Boundary terms in a cluster bound for the attractive Hubbard model on the trellis lattice at n = 11/8

Spin-½ electrons move on an infinite two-dimensional lattice with sites A and B in each cell. Each cell's bonds, with the far end's cell offset in brackets, are of three types:
  α (legs): A–A(1,0), B–B(1,0), with t = 1
  β (rungs): A–B, with t = 1
  γ (between ladders): B–A(0,1), B–A(1,1), with t = 0.5
Each site has five bonds.

  H = −Σ_bonds t T_ij + Σ_sites U d_i,

with T_ij = Σ_σ (c†_iσ c_jσ + h.c.), n_i = n_i↑ + n_i↓ and d_i = n_i↑ n_i↓. Here U = −6. There are n = 11/8 electrons per site, or 11/4 per cell, and e is the ground-state energy per site.

Take the cluster B00 A01 B10 A11 B11 A21, with sites numbered 1 to 6 in that order. Sites are named by position, so B10 is site B of cell (1,0). Which equalities between the means of equivalent operators raise its lower bound on e most, starting from equal weights?

Bounds are rounded outwards (lower ones down, upper ones up). Gaps and percentages come from the printed numbers.

Averaging a ground state over the lattice's symmetries keeps its energy and gives equivalent terms equal means. All sites are equivalent. So if a cluster operator h has the same total coefficient, for each type of term, as one cell of H − μ Σ n_i, then 2e − 2.75μ = ⟨h⟩, which is at least the lowest level λ of h over all sectors of particle number and Sᶻ. Each bound has its own best μ, and a cluster's means refer to a mixture of the lowest states of h with the right density. The cluster has the bonds α 13 24 46, β 45, γ 12 14 34 36. Equal weights give
  h = −(2/3)(T_13 + T_24 + T_46) − T_45 − 0.25(T_12 + T_14 + T_34 + T_36) − 2(d_1 + d_2 + d_3 + d_4 + d_5 + d_6) − μ[(1/3)(n_1 + n_2 + n_3 + n_4 + n_5 + n_6)],
and e ≥ −5.3152 at μ ≈ −1.89. The largest sector has 400 states. Some of the means that should agree are (uncertified)
  d_1 0.477, d_2 0.867, d_4 0.224, d_5 0.627;
  T_13 1.362, T_24 0.764;
  T_12 0.199, T_14 0.167;
  n_1 1.142, n_2 1.843, n_4 0.785, n_5 1.496.

Upper bounds come from trial states. Uncorrelated sites, filled at random so as to minimize just the on-site terms, have energy −4.125. A BCS state (on-site pair amplitudes up to 0.39) gives e ≤ −4.5683. Separate strips holding 4/5 of the bonds, in matrix-product states of bond dimension 120, give e ≤ −4.5875. A gap is the distance from a lower bound to −4.5875, relative to the energy −4.125 + 4.5875 = 0.4625 gained over the uncorrelated sites.

If operators F and G are equivalent in the lattice, a multiple of F − G may be added to h, and the best one forces ⟨F⟩ = ⟨G⟩. Below, operators are averaged over the permutations generated by (1 3)(2 6). We write P_ij = c†_i↑ c†_i↓ c_j↓ c_j↑ + h.c., X_ij = Σ_σ (c†_iσ c_jσ + h.c.) n_i,−σ, Y_ij = Σ_σ (c†_iσ c_jσ + h.c.)(n_i,−σ − n_j,−σ)² and R_kij = c†_k↑ c†_k↓ (c_i↓ c_j↑ + c_j↓ c_i↑) + h.c. For the five types of operator whose means disagree most, among simple ones on up to three orbitals, imposing just the most violated relation gives
  n_2 T_13 − n_1 T_46, with mean 1.630: e ≥ −5.2268;
  n_1 n_2 − n_1 n_4, with mean 1.212: e ≥ −5.1751;
  n_2 − n_4, with mean 1.058: e ≥ −5.1293;
  n_1 n_2 n_4 − n_1 n_3 n_4, with mean 0.951: e ≥ −5.2621;
  d_2 T_13 − d_1 T_46, with mean 0.816: e ≥ −5.2303.
Each step below makes such trials and keeps the best, reoptimizing all coefficients. An arrow is a translation, and ~ another symmetry.
step | F | G | their sites | ⟨F⟩, ⟨G⟩ before | both after | lower bound | its rise as a share of the starting gap
1 | n_2 | n_4 | A01 → A11 | 1.843, 0.785 | 1.318 | −5.1293 | 26%
2 | Y_12 | Y_14 | B00 A01 ~ B00 A11 | 0.329, 0.053 | 0.132 | −5.1075 | 3.0%
3 | R_146 | R_213 | B00 A11 A21 ~ A01 B00 B10 | −0.060, −0.292 | −0.059 | −5.0969 | 1.5%
4 | Y_13 | Y_24 | B00 B10 ~ A01 A11 | 1.058, 0.676 | 0.717 | −5.0884 | 1.2%
5 | d_1 T_24 | d_4 T_13 | B00 A01 A11 ~ A11 B00 B10 | 0.618, 0.319 | 0.456 | −5.0586 | 4.1%
6 | n_2 d_1 | n_1 d_4 | A01 B00 ~ B00 A11 | 0.858, 0.655 | 0.719 | −5.0333 | 3.5%
7 | n_4 d_5 | n_5 d_4 | A11 B11 ~ B11 A11 | 0.893, 0.758 | 0.621 | −4.9952 | 5.2%
8 | n_1 n_4 | n_1 n_2 | B00 A11 ~ B00 A01 | 1.923, 1.801 | 1.876 | −4.9728 | 3.1%
9 | X_13 | X_24 | B00 B10 ~ A01 A11 | 0.555, 0.447 | 0.469 | −4.9619 | 1.5%
10 | n_2 T_13 | n_1 T_46 | A01 B00 B10 ~ B00 A11 A21 | 1.310, 1.204 | 1.224 | −4.9586 | 0.5%
11 | n_1 d_3 | n_2 d_4 | B00 B10 ~ A01 A11 | 0.754, 0.591 | 0.621 | −4.9533 | 0.7%
12 | n_2 n_4 | n_1 n_3 | A01 A11 ~ B00 B10 | 1.590, 1.511 | 1.566 | −4.9422 | 1.5%
13 | X_54 | X_45 | B11 A11 ~ A11 B11 | 0.647, 0.557 | 0.623 | −4.9385 | 0.5%
14 | P_12 | P_14 | B00 A01 ~ B00 A11 | 0.147, 0.089 | 0.078 | −4.9357 | 0.4%
15 | n_1 d_2 | n_1 d_4 | B00 A01 ~ B00 A11 | 0.847, 0.791 | 0.798 | −4.9215 | 2.0%

At step 7 the largest mismatch, 0.374 between n_1 n_4 n_6 and n_1 n_2 n_3, would have gained 0.0065, against 0.0381 for the one kept. Steps 2, 3, 4, 5, 6, 7, 8, 9, 10, 11, 12, 13, 14 and 15 bring in operators that h did not contain. Rounded to three decimals, the final certificate, at μ = −2.321, adds to h
  0.445(n_2 − n_4) + 0.27(Y_12 − Y_14) + 0.077(R_146 − R_213) + 0.217(Y_13 − Y_24) + 0.191(d_1 T_24 − d_4 T_13) + 1.053(n_2 d_1 − n_1 d_4) + 0.651(n_4 d_5 − n_5 d_4) + 0.982(n_1 n_4 − n_1 n_2) + 0.666(X_13 − X_24) + 0.063(n_2 T_13 − n_1 T_46) + (n_1 d_3 − n_2 d_4) + 0.471(n_2 n_4 − n_1 n_3) + 0.231(X_54 − X_45) + 0.132(P_12 − P_14) + 0.915(n_1 d_2 − n_1 d_4).
With 0, 1, 2, … electrons the lowest levels are about 0.00, −0.94, −3.22, −3.11, −3.457, −3.32, −3.461, −3.456, −3.461, −3.460, −3.460, −2.74, −2.72. The proved minimum gives e ≥ [−3.4611 − 2.321 × 2.75]/2 ≥ −4.9220. A separate certificate, not shown, has less rounded coefficients, and its own minimum over all particle numbers gives −4.9215.

Optimizing the weights of H's terms imposes 8 relations and gives −4.9206. Whole families, with S_i the spin at i and S_ij = ½ c†_i σ c_j + h.c. (σ being the Pauli matrices), add to that:
family | more relations | lower bound | share of that gap closed
+ R_kij | 6 | −4.9072 | 4.0%
+ X_ij | 8 | −4.9075 | 3.9%
+ P_ij | 2 | −4.9107 | 3.0%
+ d_k T_ij | 6 | −4.9117 | 2.7%
+ n_k T_ij | 6 | −4.9127 | 2.4%
+ Y_ij | 2 | −4.9128 | 2.3%
+ S_k·S_ij | 6 | −4.9137 | 2.1%
+ n_i d_j | 8 | −4.9142 | 1.9%
+ n_k S_i·S_j | 6 | −4.9150 | 1.7%
+ d_k S_i·S_j | 6 | −4.9154 | 1.6%
+ S_i·S_j | 2 | −4.9172 | 1.0%
+ n_k n_i n_j | 2 | −4.9202 | 0.1%
+ n_i n_j | 2 | −4.9203 | 0.1%
+ the families on up to two orbitals together | 26 | −4.8973 | 7.0%
+ the families on up to three orbitals together | 64 | −4.8891 | 9.5%
The first eight families' largest mismatches at the optimized weights are R_146 −0.087 against R_213 −0.217; X_14 0.186 against X_12 0.108; P_12 0.220 against P_14 0.093; d_1 T_23 −0.361 against d_4 T_16 −0.442; n_1 T_36 0.727 against n_2 T_34 0.599; Y_13 0.641 against Y_24 0.548; S_4·S_16 −0.034 against S_1·S_23 −0.055; n_1 d_6 0.698 against n_2 d_3 0.676.
The family d_i d_j, with two relations, gains next to nothing alone and has no row. The last row took 2 s from a warm start, and the 15 chosen relations reach 92% of its gain over their starting point.

The gap 0.3016 of the best bound splits among the terms of H by the difference of their uncertified means:
term | coefficient per site | mean in the bound | in the best trial state | part of the gap
d_i | −6 | 0.5840 | 0.6278 | −0.2628
T_ij on α bonds | −1 | 0.8045 | 0.4743 | 0.3302
T_ij on β bonds | −0.5 | 0.8924 | 0.6103 | 0.1411
T_ij on γ bonds | −0.5 | 0.2691 | 0.0829 | 0.0931

Result: −4.8891 ≤ e ≤ −4.5875, a gap of 65%. The lower bound comes from adding the families on up to three orbitals together, by a separate certificate that is not shown. The best mean-field energy found, −4.5683, is too high by 0.0192 to 0.3208.